Local-energy lower bounds in the ³S sector of charges −1, −1, +2 with masses 1, 1, 1

Particles 1, 2 and 3 have charges −1, −1, +2 and masses 1, 1, 1, and move in continuous space. The first two are identical, with spin ½. With ħ = 1,
H = p₁²/2 + p₂²/2 + p₃²/2 − 2/r₁ − 2/r₂ + 1/r₁₂,
where r₁ and r₂ are measured from particle 3 and p₃ = −p₁ − p₂.
The ³S sector has L = 0, even parity and antisymmetry in the positions of 1 and 2. Its continuum starts at E∞ = −1, the 1s energy of the pair (1, 3), whose reduced mass is 0.5. Bound the bottom E₁ of its spectrum from below without knowing any higher level, with gaps relative to the binding energy B = E∞ − E₁.

Bounds and the final range are rounded outwards (lower ends down, upper ends up). Gaps come from the printed numbers.

Barta's inequality. Exchange symmetry forces a node on r₁ = r₂. Take φ = N exp(−S) with N = (r₂² − r₁²), which needn't be normalizable. Writing ψ = φf gives ⟨H⟩ = ∫ |φ|² Σᵢ|∇ᵢf|²/(2mᵢ) + ⟨Hφ/φ⟩, so E₁ is at least the infimum of the local energy Hφ/φ = V + Σᵢ(ΔᵢS − |∇ᵢS|² + 2∇ᵢS·∇ᵢN/N)/(2mᵢ), as the kinetic energy annihilates N. The poles of the potential V cancel if S's slope in each distance is exactly that pair's reduced mass times its attraction, divided by 1 plus the order of N's zero where that pair meets, here 0.5 × 2 and −0.5 × 1/2. That gives S₀ = r₁ + r₂ − 0.25r₁₂ and, with θᵢ the angle at particle i,
Hφ/φ = −2.0625 + 0.25 cos θ₁ + 0.25 cos θ₂ − cos θ₃ + (4 + 2 cos θ₃)/(r₁ + r₂),
whose last term is positive and vanishes far out. The rest is least on a straight line, since a stationary triangle would need all three cosines' coefficients to share a strict sign. With particle 1, 2 or 3 in the middle it is −3.0625, −3.0625 or −0.5625, so E₁ ≥ −3.0625. Dropping the repulsion and p₃² gives −2.5, which is better. From above, 142 Hylleraas terms give E₁ ≤ −1.093429, which sets the scale B ≈ 0.09343.

Cubic corrections. Take S = S₀ + P/(ℓ² + r₁² + r₂²) with ℓ = 8, where the cubic P leaves those slopes unchanged wherever two particles meet. Hφ/φ is concave in P, so the best P solves a convex problem. Its terms were dropped one at a time, always the one least missed on a sample of triangles. The table admits them in the reverse order, and gives the best bound so far:
term added | E₁ ≥ | gap/B
(r₁³ + r₂³) | −1.967 | 9.4
(r₁ + r₂)(r₁r₂ − r₁₂²) | −1.543 | 4.8
r₁₂² | −1.459 | 3.9
r₁₂³ | −1.384 | 3.1
[r₁r₂(r₁ + r₂ − r₁₂) + r₁₂(r₁² + r₂²)/2] | −1.351 | 2.8
(r₁² + r₂²) | −1.339 | 2.6
With all the terms, ℓ = 1 gives −1.531, ℓ = 3 gives −1.4 and ℓ = 20 gives −1.443.

Certificates. Clearing denominators turns Hφ/φ − E into a polynomial of degree 12, and its Bernstein coefficients are checked to be nonnegative on boxes of size and shape that cover all triangles, however large. With P's coefficients rounded, which can cost a little,
P = −1.1(r₁³ + r₂³) proves E₁ ≥ −1.968;
P = −0.46(r₁³ + r₂³) − 0.23(r₁ + r₂)(r₁r₂ − r₁₂²) proves E₁ ≥ −1.544;
P = 0.93r₁₂² − 0.8(r₁³ + r₂³) − 0.25r₁₂³ − 0.43(r₁ + r₂)(r₁r₂ − r₁₂²) + 0.26[r₁r₂(r₁ + r₂ − r₁₂) + r₁₂(r₁² + r₂²)/2] proves E₁ ≥ −1.355. On a few triangles, the local energy of S₀ compares as follows with that for the last P, whose three parts use the unrounded slopes:
r₁, r₂, r₁₂ | Hφ/φ for S₀ | S's three slopes | V | terms linear in S | quadratic term | Hφ/φ
3, 6, 9 | −0.34 | 0.947, 0.526, −0.00394 | −0.89 | 0.36 | −0.67 | −1.20
3, 15, 12 | −2.73 | 0.953, 0.0791, 0.149 | −0.72 | 0.75 | −0.88 | −0.85
3, 15, 18 | −0.45 | 1.11, 0.183, 0.0448 | −0.7444 | 0.6128 | −1.1140 | −1.2456
6, 9, 12 | −1.19 | 0.727, 0.321, 0.138 | −0.472 | 0.002 | −0.700 | −1.170
6, 30, 30 | −1.78 | 1.05, 0.103, 0.134 | −0.37 | 0.35 | −1.17 | −1.19
18, 24, 30 | −1.62 | 0.615, 0.237, 0.237 | −0.161 | −0.033 | −0.622 | −0.816

What holds the cubic bound down at ℓ = 8. The dual optimum (uncertified) is a distribution over the triangles where Hφ/φ is least, here with r₁ ≤ r₂. Each row merges nearby triangles and shows the heaviest:
weight | r₁, r₂, r₁₂
37% | 7.3, 23.2, 29.4
33% | infinitely large, as ≈ 0 : 1.00 : 1.00 (flat)
30% | 0.95, 3.65, 2.70 (flat)
< 1% | all others

Higher degrees. Take S = S₀ + P/(ℓ² + r₁² + r₂²)ⁿ, with P of degree 2n + 1 and ℓ from a coarse scan:
n | coefficients | ℓ | E₁ ≥ | gap/B | seconds
1 | 6 | 8 | −1.339 | 2.6 | 0.5
2 | 23 | 10 | −1.1065 | 0.14 | 2
3 | 55 | 10 | −1.09521 | 0.019 | 7
4 | 106 | 8 | −1.093784 | 0.0038 | 60
So −1.093784 ≤ E₁ ≤ −1.093429. The binding energy lies between 0.093429 and 0.093784.